Particular solutions in a notched pentagon

The vertices are A(0, 0), B(5, 2), C(4, 3), D(1, 2) and E(0, 2), anticlockwise. Enclose the lowest eigenvalues of the continuum −∇² with hard walls.

Bounds are rounded outwards (lower ones down, upper ones up), and the relative error ε is rounded up.

In polar coordinates about a corner, with θ = 0 on the next side and continuous across the polygon, write [ν] = J_ν(2.26r) sin νθ. If ν is a multiple of 180°/angle, this vanishes on both adjacent sides. The sum u of the terms below solves −∇²u = 2.26²u exactly, and is fitted to be small on the walls. Every fit starts from an accurate finite-element estimate of the level.

corner | angle | terms | r, θ at (1.6, 1.4) | value there
A | 68.20° | 0.58[2.639] + 0.89[5.279] | 2.126, 19.4° | 0.320
B | 66.80° | 0.52[2.695] − 0.32[5.389] | 3.453, 55.0° | 0.005
C | 116.57° | 0.13[1.544] + 0.07[3.088] − 0.51[4.633] | 2.884, 15.3° | −0.190
D | 198.43° | 1.8[0.907] − 0.51[1.814] − 0.14[2.721] − 1.04[3.628] − 0.33[4.535] − 0.35[5.443] | 0.8485, 135.0° | 1.032
E | 90° | −0.79[2] − 0.16[4] | 1.709, 69.4° | −0.165

side | u at its midpoint, corner by corner | proved bound on its size along the side
AB | −0.0776 − 0.1136 + 0.1963 = 0.0051 | 0.017
BC | −0.0770 + 0.0227 + 0.0552 = 0.0009 | 0.015
CD | 0.0478 + 0.0421 − 0.1010 = −0.0111 | 0.015
DE | −0.0252 + 0.0253 + 0.0046 = 0.0047 | 0.0073
EA | −0.0107 + 0.0898 − 0.0776 = 0.0015 | 0.018

On the disc of radius 0.7 about (1.6, 1.4), the angular mean of u is 1.002 J₀(2.26r), whose square integrates to 1.002²π×0.7²(J₀² + J₁²), with J₀ = 0.466 and J₁ = 0.568 at the rim. So ‖u‖ ≥ 0.913. Then ε = (wall maximum)√area/‖u‖ ≤ 0.018√7/0.913 ≤ 0.053, and Moler–Payne puts a level between 2.26²/(1 ± ε), in [4.85, 5.40]. It is λ₁, since finite elements prove λ₂ ≥ 6.52. Longer sums, with the wavenumber refitted, give:

terms | relative error ε | lower | upper | time
16 | 0.047 | 4.89 | 5.39 | 0.1 s
24 | 0.0030 | 5.125 | 5.157 | 0.2 s
32 | 0.00016 | 5.1398 | 5.1415 | 0.2 s
40 | 2.4×10⁻⁵ | 5.14050 | 5.14076 | 0.3 s
48 | 8.5×10⁻⁶ | 5.140583 | 5.140672 | 0.3 s

With one corner left out and all 32 terms placed at the others, ε is 0.099 without D (ν = 0.907), 0.0059 without C (ν = 1.544), 0.00076 without A (ν = 2.639), 0.00021 without E (ν = 2) and 0.00017 without B (ν = 2.695).

Higher levels are enclosed in the same way, and numbered by finite-element bounds on their neighbours.

level | the one before ≤ | the next ≥ | ε, 48 terms | enclosure
2 | 5.15 | 8.69 | 6.2×10⁻⁶ | 6.565514 to 6.565596
3 | 6.57 | 11.7 | 5.2×10⁻⁶ | 8.761073 to 8.761166
4 | 8.77 | 15.5 | 2.0×10⁻⁵ | 11.85566 to 11.85614